The dipole moment μ_x of γ-butyrolactone from density matrices under an energy cap

γ-Butyrolactone, C₄H₆O₂, has the SMILES O=C1CCCO1, whose order numbers its heavy atoms. The conformer taken has these (x, y, z) in Å: O1 (0.06, −0.07, 2.64), C2 (0, 0.06, 1.45), C3 (−0.12, −1.03, 0.38), C4 (0.28, −0.31, −0.91), C5 (−0.11, 1.14, −0.59), O6 (0.03, 1.28, 0.83), H on C3 (0.49, −1.89, 0.64), H on C3 (−1.17, −1.36, 0.36), H on C4 (−0.22, −0.69, −1.81), H on C4 (1.36, −0.38, −1.06), H on C5 (0.54, 1.89, −1.06), H on C5 (−1.15, 1.36, −0.86). Ĥ is the Coulomb Hamiltonian of 8 electrons (38 more are frozen) in 8 orbitals: 20a² 21a² 22a² 23a² of Hartree–Fock (RHF) in cc-pVDZ, and the lowest 4 of the 13 virtual combinations closest to the STO-3G space. Its rounded integrals define a finite-basis problem, not the continuum one. Energies are in mEh, with totals counted from E(RHF) = −304.725 Eh. The Fock levels are 20a −514 (30% on C4), 21a −498 (40% on H), 22a −449 (43% on O6), 23a −431 (62% on O1), 24a 261 (59% on C2), 25a 461 (45% on C5), 26a 515 (54% on H) and 27a 524 (24% on C2). Percentages are uncertified weights of orbitals on atoms (all H together) and, below, of vectors in excitations i → a of the RHF determinant (only the largest are listed).

ψ is the lowest of 1764 ¹A states (in C₁), and A is the dipole moment μ_x, Σqx over all charges q, about the centre of nuclear charge (in D). Operators are projected on these states. Enclose ⟨A⟩ in ψ by semidefinite programs over the 1108 elements of the one- and two-electron density matrices, given the electron number N, the spin S and an upper bound U on the energy. Bounds are rounded outwards. Widths are taken from the printed bounds; other table entries, intermediate steps and diagnostics use unrounded values.

The one-electron matrix of A has the rounded eigenvalues −2.19, −1.17, −0.42, −0.18, 0.06, 0.38, 1.05, 1.72, and the frozen electrons add 0.23. Filling the unrounded ones from either end with 4 pairs gives A₋ = −7.7 ≤ A ≤ A₊ = 6.7. Shell by shell, RHF gives 0.2300 (frozen electrons) − 2×0.3389 (20a) − 2×0.1554 (21a) + 2×0.2627 (22a) − 2×0.0444 (23a) ≈ −0.322. Every state has ⟨O†O⟩ ≥ 0 for O ~ aa (D), a†a† (Q) and a†a (G), and ⟨O†O + OO†⟩ ≥ 0 for aaa (T1). For O ~ a†a that keep its spin and spatial symmetry, the eigenstate ψ also obeys 28 Brillouin equations ⟨[Ĥ, O]⟩ = 0 (B) and, being the lowest, stability, ⟨[O†, [Ĥ, O]]⟩ ≥ 0 (St). So ⟨A⟩ lies between the extremes of A over all density matrices that pass these tests and have ⟨Ĥ⟩ ≤ U; no gap is needed. With U = −16.04, from full CI, verified dual solutions give these intervals, whose widths are in units of 0.0118, the distance from RHF's −0.3220 to the uncertified true −0.3102:
conditions | largest block | seconds | energy ≥ | ⟨A⟩ | width
D and occupations ≤ 2 | 36 | 1.5 | −2391 | [−7.6, 6.1] | 1200
DQ | 36 | 1.8 | −40 | [−1.4, 0.8] | 190
DQG | 64 | 3.2 | −18.2 | [−0.62, 0.01] | 53
DQG + B | 64 | 3.2 | −18.2 | [−0.330, −0.286] | 3.7
DQG + T1 | 168 | 9.8 | −16.82 | [−0.50, −0.12] | 32
DQG + T1 + B | 168 | 8.6 | −16.82 | [−0.321, −0.298] | 1.9

B removes 93% of the DQG width. It cannot raise the energy bound, since the relaxed set is closed under orbital rotations. T1 takes the distance from that bound to U from 2.16 to 0.78, for which a square-root law predicts a width of 0.63×√(0.78/2.16) ≈ 0.38; it is 0.38. Keeping occupations between 0 and 2, DQG + B gives [−0.334, −0.280] without D, [−0.335, −0.281] without Q and [−0.43, −0.11] without G.

On states of this N and S, with the squares O†O sorted by O's spin, the DQG certificates read, with rounded multipliers, A + 0.62 ⪰ 0.0721(U − Ĥ) + squares, whose mean in ψ includes 48% from singlet G, 27% from triplet G and 12% from singlet Q; and 0.01 − A ⪰ 0.0714(U − Ĥ) + squares, whose mean in ψ includes 50% from singlet G, 26% from triplet G and 12% from singlet Q. DQG's extreme one-electron density matrices (uncertified) differ most in:
element | of A | at the minimum | in ψ | at the maximum
21a–26a | 1.51 | −0.053 | 0.0002 | 0.052
23a–24a | 0.31 | −0.031 | −0.005 | 0.021
20a–27a | 0.65 | −0.018 | 0.003 | 0.027
22a–26a | 0.59 | −0.022 | −0.001 | 0.023
The minimum has |⟨[Ĥ, O]⟩| = 84 for the rotation of 21a into 26a, and a violated doublet T1 condition, led by a(20a) a(20a) a(25a). The maximum has |⟨[Ĥ, O]⟩| = 83 for the rotation of 21a into 26a, and a violated doublet T1 condition, led by a(22a) a(22a) a(25a).

Looser caps give these intervals, beside the extremes over genuine states under the same cap:
cap U | all ¹A states (uncertified) | DQG | DQG + B | DQG + B + St
none | – | [−7.7, 6.7] | [−3.7, 2.8] | [−2.4, 1.7]
0 (RHF) | [−1.2, 0.5] | [−1.3, 0.6] | [−0.38, −0.23] | [−0.38, −0.23]
−15.8 (CISD) | [−0.42, −0.21] | [−0.64, 0.02] | [−0.332, −0.285] | [−0.332, −0.285]
−16.04 (full CI) | [−0.328, −0.293] | [−0.62, 0.01] | [−0.330, −0.286] | [−0.330, −0.286]

Under the RHF and CISD caps, DQG + B gives a narrower interval than perfect knowledge of which density matrices belong to states would. With no cap, B and St leave 28% of DQG's interval, and B alone 45%. The RHF value, −0.32203, is first excluded by DQG + T1 + B, and that proves that correlation in this space raises ⟨A⟩ by 0.001 to 0.025 D. ⟨A⟩ is negative, as DQG + B is the first to prove.